Weighted clusters for the spin-1/2 Heisenberg model on the line graph of the CdSO₄ net, J = (0.5, 1, 0.5)

Spins 1/2 sit on the infinite line graph of the CdSO₄ net (a site on each of its bonds, with two sites joined if those bonds meet). Its 3D cell has four sites (A1, A2, B1, B2), and B1(−1,0,0) is B1 shifted by (−1,0,0) cells. Each cell's twelve bonds form three symmetry classes:
class 1, J₁ = 0.5: A1–B1, A1–B1(−1,0,0), A1–B2(0,0,−1), A1–B2(−1,0,−1), A2–B1, A2–B1(0,1,0), A2–B2, A2–B2(0,1,0) (making a connected net)
class 2, J₂ = 1: A1–A1(1,0,0), A2–A2(0,1,0) (making chains)
class 3, J₃ = 0.5: B1–B2, B1–B2(0,0,−1) (making chains)
H = Σ J Sᵢ·Sⱼ counts each bond once, with ħ = 1. Bound the ground-state energy per site, e.

Bounds are rounded outwards (lower ones down, upper ones up), and a tiny safety margin can shift even round values. Gaps and percentages come from the printed numbers.

Let c₁, c₂, c₃ be the means of ⟨S·S⟩ over each class. Then e = c₁ + 0.5 c₂ + 0.25 c₃. Adding angular momenta shows 2c₃ ≥ −1 on a two-arm star (B1, B2, B2(0,0,−1)) and 2c₁ + c₂ ≥ −3/4 on a triangle (A1, B1, A1(1,0,0)). Multiplying by 0.125 and 0.5 and summing gives e ≥ −0.5000.

Any state bounds e from above. These repeat a unit along the given cell vectors, perhaps with commuting or disjoint gates on top, so that interval arithmetic can evaluate them on the infinite lattice.
optimized unit | repeated by | e ≤
eight unentangled spins | (1,1,0) (1,−1,0) (0,0,1) | −0.1875 + 10⁻⁶
eight spins with 24 commuting gates exp(−iθSᶻSᶻ), one a bond, in local axes | (1,1,0) (1,−1,0) (0,0,1) | −0.3103
one 16-site cluster | (2,−2,0) (1,1,0) (0,0,1) | −0.2969
one 16-site cluster joined by four 4-site gates | (2,−2,0) (1,1,0) (0,0,1) | −0.3278

For Anderson's cluster bound, spread one cell's total couplings, 4 for c₁, 2 for c₂ and 1 for c₃, over the matching terms in a cluster, to make an operator W. Averaged over its symmetry copies, ⟨W⟩ = 4e in the ground state, so e ≥ λ/4 for its lowest eigenvalue λ. The weights can be tuned, and other terms added with weights that cancel over equivalent places, since neither changes that average. These are six of 50 clusters tried with tuned weights, each the best trade-off of bound and simplicity in its size range, except V, picked as a weaker contrast:
I, a tetrahedron with two of its twelve neighbours: A2, B1, B2, A2(0,−1,0), A2(0,1,0), A2(0,−2,0)
II, A1 with its six neighbours and one further site: A1, B1(−1,0,0), B2(−1,0,−1), A1(−1,0,0), B1, B2(0,0,−1), A1(1,0,0), B1(−1,0,−1)
III, A1 with its six neighbours and three further sites: A1, B1(−1,0,0), B2(−1,0,−1), A1(−1,0,0), B1, B2(0,0,−1), A1(1,0,0), B1(−1,0,−1), A2(−1,0,−1), A2(−1,−1,−1)
IV, a triangle with its ten neighbours: A1, B1, A1(1,0,0), B2(0,0,−1), B2, B1(1,0,0), B1(−1,0,0), B2(1,0,−1), B2(−1,0,−1), A1(−1,0,0), A1(2,0,0), A2, A2(0,−1,0)
V, B1 with its six neighbours and six further sites: B1, B2, B2(0,0,−1), B1(0,0,1), B1(0,0,−1), A1, A2, A1(1,0,0), A2(0,−1,0), A1(0,0,1), A2(0,0,−1), A1(1,0,1), A2(0,−1,−1)
VI, a triangle with its ten neighbours and three further sites: A2, B1, B2, A2(0,−1,0), A2(0,1,0), A2(0,2,0), B1(0,1,0), B2(0,1,0), B1(0,0,1), B2(0,0,−1), A1, A1(1,0,0), A1(0,0,1), A1(1,0,1), B1(0,2,0), B2(0,2,0)

The table has certified lower bounds on e, with the number of free weights in brackets. The gap is from a row's best bound to the best trial state's energy, relative to that energy's magnitude, 0.3278.
cluster | sites | bonds by class | equal weights | tuned weights | added pair terms | added four-site terms | gap | seconds
I | 6 | 4+3+1 | −0.4569 | −0.4376 (1) | none free | none free | 33% | <0.1
II | 8 | 8+2+3 | −0.4297 | −0.3890 (10) | −0.3888 (16) | −0.3881 (93) | 18% | 0.5
III | 10 | 12+3+3 | −0.4551 | −0.3860 (13) | −0.3859 (21) | −0.3853 (134) | 18% | 3
IV | 13 | 16+4+4 | −0.4562 | −0.3851 (11) | −0.3851 (19) | not run | 17% | 2
V | 13 | 16+4+4 | −0.4955 | −0.4918 (5) | −0.4918 (10) | −0.4918 (119) | 50% | 2
VI | 16 | 20+5+5 | −0.4680 | −0.3822 (13) | −0.3820 (23) | not run | 17% | 40
On VI, tuned weights close 61% of the gap from −0.4680 and added pair terms 0.14%. The 10 sites of III beat the 13 of V by 0.1065.

Number the sites of III from 1 to 10. Each row's terms share its weight evenly.
for | terms | equal weight | mean in a ground state of that W | tuned weight
c₁ | 1–2 | 1/3 | 0.197 | 0.563
c₁ | 1–3 | 1/3 | −0.149 | 0.656
c₁ | 1–5 | 1/3 | 0.000 | 0.466
c₁ | 1–6 | 1/3 | 0.000 | 0.466
c₁ | 2–4 | 1/3 | −0.641 | 0.328
c₁ | 3–4 | 1/3 | 0.124 | 0.434
c₁ | 3–9, 3–10 | 2/3 | 0.000 | 0.432
c₁ | 5–7 | 1/3 | 0.000 | 0.224
c₁ | 6–7 | 1/3 | 0.000 | 0.224
c₁ | 8–9, 8–10 | 2/3 | 0.000 | 0.207
c₂ | 1–4 | 2/3 | −0.299 | 0.998
c₂ | 1–7 | 2/3 | −0.633 | 0.972
c₂ | 9–10 | 2/3 | −0.750 | 0.03
c₃ | 2–3 | 1/3 | −0.190 | 0.499
c₃ | 3–8 | 1/3 | −0.687 | 0.438
c₃ | 5–6 | 1/3 | −0.750 | 0.063
Equal weights let c₁ be −0.641 on 2–4 but 0.197 on the equivalent 1–2. Tuning gives these two terms the weights 0.33 and 0.56, and both means become −0.029 in a mixture of the tuned W's lowest states. For total Sᶻ = 0, 1, 2, 3, 4, W's lowest levels are −1.5442, −1.5440, −1.5440, −1.5440, −0.7168, and no other sector goes below the least of them. With these rounded weights, interval Cholesky factorization proves W ≥ −1.5442, so e ≥ −0.3861. The table's −0.3860 comes from a separate certificate, with the weights tuned to seven decimals.

The best lower bound is the table's entry for VI with added pair terms, whose certificate isn't printed. So −0.3820 ≤ e ≤ −0.3278, which is 0.1403 to 0.1945 below the unentangled state's −0.1875. Diagonalizing 16 sites with periods (1,1,0) (1,−1,1) (1,−1,−1) gives an uncertified −0.3844, which the lower bound rules out for the infinite lattice.
uncertified mean | optimum of cluster VI | best trial state | difference × coefficient in e
c₁ | −0.0182 | −0.0214 | −0.0032
c₂ | −0.4838 | −0.4107 | 0.0366
c₃ | −0.4873 | −0.4045 | 0.0207
The last column adds up to 0.0541, which differs from cluster VI's gap of 0.0542 owing to rounding.

Retuning cluster IV, without added terms, at other values of J₁ gives these bounds, beside its uncertified means:
J₁ | e ≥ | c₁ | c₂ | c₃
−0.1 | −0.3753 | 0.003 | −0.50 | −0.50
0.1 | −0.3753 | −0.003 | −0.50 | −0.50
0.3 | −0.3780 | −0.01 | −0.50 | −0.50
0.7 | −0.4058 | −0.11 | −0.34 | −0.34
0.9 | −0.5041 | −0.32 | 0.08 | 0.13
1.3 | −0.7754 | −0.35 | 0.17 | 0.19
Used as a trial state at another J₁, the original ground state has energy e + (2c₁)(J₁ − 0.5), which can't be below that row's bound. Since e ≤ −0.3278, J₁ = 0.7 gives c₁ ≥ (−0.4058 + 0.3278)/0.4 ≥ −0.195 and J₁ = −0.1 gives c₁ ≤ (−0.3753 + 0.3278)/(−1.2) ≤ 0.040.